Sharing out the kinetic energy in BeLiH₃⁹⁺ as a piece of the body-centred cubic lattice

Nuclei 1–5, of charges 1, 4, 1, 1, 3, are fixed at (0,1,0), (1,0,1), (1,2,1), (2,1,0) and (3,2,1), in units of 0.8/√3. An electron in ℝ³, at distances r₁, …, r₅ from them, has H = −½Δ − 1/r₁ − 4/r₂ − 1/r₃ − 1/r₄ − 3/r₅ in atomic units. How well do fragments of fewer than 5 nuclei bound its ground energy E from below?

Bounds are rounded outwards (lower ones down, upper ones up). Gaps, and the percentages of them closed, come from the printed bounds.

The point group is C₁, and no two sites are equivalent. The distances are
site | to 1 | to 2 | to 3 | to 4 | to 5
1 | 0 | 0.8 | 0.8 | 0.924 | 1.53
2 | 0.8 | 0 | 0.924 | 0.8 | 1.31
3 | 0.8 | 0.924 | 0 | 0.8 | 0.924
4 | 0.924 | 0.8 | 0.8 | 0 | 0.8
5 | 1.53 | 1.31 | 0.924 | 0.8 | 0

If H is an average of Hamiltonians with charges on fewer sites, E is at least the average of their ground energies, since H's ground state is a trial state for each of these fragments. Single atoms do best with charge 10 each and the weights 1/10, 2/5, 1/10, 1/10 and 3/10, which gives E ≥ −50. For more sites, a search with linear programs picks weights, and charges in steps of 0.5. Beyond pairs it skips some sets of sites, favouring the most spread out. Pairs are certified in spheroidal coordinates, larger fragments by Birman–Schwinger.

With nearest-neighbour pairs:
−½Δ − 2/r₁ − 8/r₂ (sites 0.8 apart) ≥ −34.51, weight 3/8
−½Δ − 2/r₁ − 8/r₃ (sites 0.8 apart) ≥ −34.51, weight 1/8
−½Δ − 8/r₂ − 2/r₄ (sites 0.8 apart) ≥ −34.51, weight 1/8
−½Δ − 2/r₄ − 8/r₅ (sites 0.8 apart) ≥ −34.51, weight 3/8
The charges add up: (3/8)(2) + (1/8)(2) = 1 on {1}; (3/8)(8) + (1/8)(8) = 4 on {2}; (1/8)(8) = 1 on {3}; (1/8)(2) + (3/8)(2) = 1 on {4}; (3/8)(8) = 3 on {5}. So E ≥ −(3/8)(34.51) − (1/8)(34.51) − (1/8)(34.51) − (3/8)(34.51) ≥ −34.51.

With all pairs:
−½Δ − 5/r₁ − 5/r₄ (sites 0.924 apart) ≥ −18.70, weight 1/5
−½Δ − 5/r₂ − 5/r₃ (sites 0.924 apart) ≥ −18.70, weight 1/5
−½Δ − 5/r₂ − 5/r₅ (sites 1.31 apart) ≥ −16.53, weight 3/5
The charges add up: (1/5)(5) = 1 on {1}; (1/5)(5) + (3/5)(5) = 4 on {2}; (1/5)(5) = 1 on {3}; (1/5)(5) = 1 on {4}; (3/5)(5) = 3 on {5}. So E ≥ −(1/5)(18.70) − (1/5)(18.70) − (3/5)(16.53) ≥ −17.40.

With triples:
−½Δ − 2.5/r₁ − 4/r₂ − 3/r₄ (sites 0.8, 0.924, 0.8 apart) ≥ −15.44, weight 1/7
−½Δ − 2.5/r₁ − 4/r₂ − 4/r₅ (sites 0.8, 1.53, 1.31 apart) ≥ −14.48, weight 3/35
−½Δ − 3/r₁ − 4/r₂ − 4/r₅ ≥ −15.22, weight 1/7
−½Δ − 4/r₂ − 2.5/r₃ − 3.5/r₅ (sites 0.924, 1.31, 0.924 apart) ≥ −13.83, weight 2/5
−½Δ − 4/r₂ − 2.5/r₄ − 3/r₅ (sites 0.8, 1.31, 0.8 apart) ≥ −13.93, weight 8/35
The charges add up: (1/7)(2.5) + (3/35)(2.5) + (1/7)(3) = 1 on {1}; (1/7)(4) + (3/35)(4) + (1/7)(4) + (2/5)(4) + (8/35)(4) = 4 on {2}; (2/5)(2.5) = 1 on {3}; (1/7)(3) + (8/35)(2.5) = 1 on {4}; (3/35)(4) + (1/7)(4) + (2/5)(3.5) + (8/35)(3) = 3 on {5}. So E ≥ −(1/7)(15.44) − (3/35)(14.48) − (1/7)(15.22) − (2/5)(13.83) − (8/35)(13.93) ≥ −14.34.

With quadruples:
−½Δ − 1.5/r₁ − 4/r₂ − 1.5/r₃ − 3.5/r₅ (sites 0.8, 0.8, 1.53, 0.924, 1.31, 0.924 apart) ≥ −14.50, weight 2/9
−½Δ − 2/r₁ − 4/r₂ − 1.5/r₄ − 3.5/r₅ (sites 0.8, 0.924, 1.53, 0.8, 1.31, 0.8 apart) ≥ −15.45, weight 1/3
−½Δ − 4/r₂ − 1.5/r₃ − 1/r₄ − 2.5/r₅ (sites 0.924, 0.8, 1.31, 0.8, 0.924, 0.8 apart) ≥ −13.06, weight 1/3
−½Δ − 4/r₂ − 1.5/r₃ − 1.5/r₄ − 2/r₅ ≥ −13.33, weight 1/9
The charges add up: (2/9)(1.5) + (1/3)(2) = 1 on {1}; (2/9)(4) + (1/3)(4) + (1/3)(4) + (1/9)(4) = 4 on {2}; (2/9)(1.5) + (1/3)(1.5) + (1/9)(1.5) = 1 on {3}; (1/3)(1.5) + (1/3)(1) + (1/9)(1.5) = 1 on {4}; (2/9)(3.5) + (1/3)(3.5) + (1/3)(2.5) + (1/9)(2) = 3 on {5}. So E ≥ −(2/9)(14.50) − (1/3)(15.45) − (1/3)(13.06) − (1/9)(13.33) ≥ −14.21.

All 5 nuclei together, with 8 Sturmian shells each, give −14.23 ≤ E ≤ −13.88 in 1.7 s. Gaps are measured from −13.88.
fragments | site sets tried | lower | gap/(−E) | previous gap closed | added time
atoms | 5 | −50 | 260% | – | –
nearest-neighbour pairs | 5 | −34.51 | 149% | 43% | 0.6 s
all pairs | 10 | −17.40 | 25% | 83% | 0.4 s
triples | 7 | −14.34 | 3.3% | 87% | 15 s
quadruples | 4 | −14.21 | 2.4% | 28% | 25 s
About 25% of the last gap is slack in the fragments' own floors, judging by uncertified energies.

By weight, the chosen pairs are 1.16 apart, against 0.961 over all 10 pairs. Searching again without one pair takes −17.40 to −27.51 for {2,5}, −17.89 for {2,3} and −17.51 for {1,4}. The pair bound lets each fragment choose its own state, with these uncertified moments:
state | ⟨−½Δ⟩ | ⟨1/r⟩ at 1 | ⟨1/r⟩ at 2 | ⟨1/r⟩ at 3 | ⟨1/r⟩ at 4 | ⟨1/r⟩ at 5
{1,4}, charges 5, 5 | 10.9 | 2.96 | – | – | 2.96 | –
{2,3}, charges 5, 5 | 10.9 | – | 2.96 | 2.96 | – | –
{2,5}, charges 5, 5 | 11.7 | – | 2.82 | – | – | 2.82
all 5 | 7.5 | 1.30 | 3.79 | 1.19 | 1.39 | 0.848
On average they pay 11.4 of kinetic energy for 28.8 of attraction, where the real state pays 7.5 for 21.4.

The nuclei repel by at least 36.05, so the −34.51 from nearest-neighbour pairs, unlike the atoms' bound, puts this geometry above −8, the energy of Be³⁺ and 4 distant bare nuclei.